C–H stretches of thioacetyl chloride with 2 quanta

In thioacetyl chloride (SMILES CC(=S)Cl), take 3 C–H bonds that share their C atom, and no other motion. With Δrᵢ a bond's extension and Morse parameters a = (1.92, 1.93, 1.93) Å⁻¹, let xᵢ = aᵢΔrᵢ ∈ ℝ, pᵢ = −i∂/∂xᵢ and yᵢ = 1 − exp(−xᵢ). Masses, angles and B3LYP/def2-SVP force constants, rounded, give in cm⁻¹

H = 66.8p₁² + 67.5(p₂² + p₃²) − 3.53(p₁p₂ + p₁p₃) − 3.01p₂p₃ + 37300y₁² + 35500(y₂² + y₃²) + 160(y₁y₂ + y₁y₃) + 370y₂y₃.

With eigenvalues E₀ ≤ E₁ ≤ … counted by multiplicity, enclose the cluster E₄ to E₉, in which the bonds share 2 quanta. All claims are about this model, not about experiment.

Bounds, including derived ones and the highest Ritz value, are rounded outwards (lower ones down, upper ones up), and the fraction paid for each cross term is rounded up. Percentages come from the printed numbers.

Uncoupled, the Morse levels are 3156.986(v + ½) − 66.8(v + ½)² for bond 1 and 3095.965(v + ½) − 67.5(v + ½)² for bonds 2, 3. In products of those states the cluster's diagonal energies are 10538.1 for |200⟩; 10609.8 for |110⟩, |101⟩; 10412.3 for |020⟩, |002⟩; 10548.0 for |011⟩. Moving one quantum gives elements such as ⟨200|H|110⟩ = −48.1, ⟨110|H|101⟩ = −24.7, ⟨110|H|011⟩ = −35.2 and ⟨020|H|011⟩ = −33.7; for harmonic bonds 1 and 2 with a single quantum it would be −1.765·23.28 + 80/23.28 = −37.7, where 23.28 is the geometric mean of √(37300/66.8) and √(35500/67.5). The eigenvalues of this block are the usual local-mode estimate, and are not bounds.

To count levels, pay for each cross term out of its two squares (2|ab| ≤ a² + b²). That leaves (0.946, 0.95, 0.95) of the pᵢ² terms and (0.994, 0.991, 0.991) of the yᵢ² terms, so H is at least a sum of Morse oscillators with levels 3061.339(v + ½) − 63.1928(v + ½)² for bond 1 and 3003.964(v + ½) − 64.125(v + ½)² for bonds 2, 3. It gives E₄ ≥ 10109.9, which is 262 too low. But it has just 10 states with at most 2 quanta, and the lowest of the others, |003⟩, proves E₁₀ ≥ 12729.1.

That is 2077 above the highest Ritz value in those 10 products, 10652.34, so Temple's inequality, with that Ritz vector's variance, gives E₉ ≥ 10647.36. For the other levels it would divide by spacings inside the cluster. Lehmann's method needs only the outer gap: if (H − λ)(H − 12729.1) is negative on a j-dimensional space, then E_(10−j) > λ. The table gives the distance between Lehmann's and Ritz's bounds before rounding, for three levels and for the widest in the cluster, which is also given relative to the cluster's spread of 279.

quanta in the basis | functions | E₀ | E₄ | E₉ | widest | widest/spread | time
≤ 2 | 10 | 0.060 | 7.7 | 5.0 | 7.7 | 2.8% | 60 ms
≤ 4 | 35 | 0.00050 | 1.1 | 0.53 | 1.1 | 0.39% | 60 ms
≤ 6 | 84 | 8.6×10⁻⁶ | 0.013 | 0.0092 | 0.013 | 0.0047% | 100 ms
≤ 8 | 165 | 4.9×10⁻⁷ | 0.00036 | 0.00025 | 0.00036 | 0.00013% | 500 ms

The best enclosures are 4623.41887 ≤ E₀ ≤ 4623.41888 and the following. The last column is the Ritz state's weight on products with all quanta in one bond, uncertified.

level | enclosure | block's eigenvalue | which is | weight
E₄ | [10371.7166, 10371.7170] | 10374.61 | too high | 0.78
E₅ | [10401.0857, 10401.0862] | 10403.33 | too high | 0.96
E₆ | [10494.5502, 10494.5507] | 10497.12 | too high | 0.75
E₇ | [10556.6718, 10556.6722] | 10558.43 | too high | 0.23
E₈ | [10642.8385, 10642.8388] | 10644.49 | too high | 0.04
E₉ | [10650.5558, 10650.5561] | 10652.14 | too high | 0.24

The same calculation encloses the lower clusters. The lowest 3 levels of a cluster span [133.13, 133.14] with 1 quantum and [122.83, 122.84] with 2. So for these C–H bonds the span provably shrinks from 1 to 2 quanta.

Gaps and ratios use the printed bounds unless stated. Intermediate decimals and uncertified values are each rounded from full precision.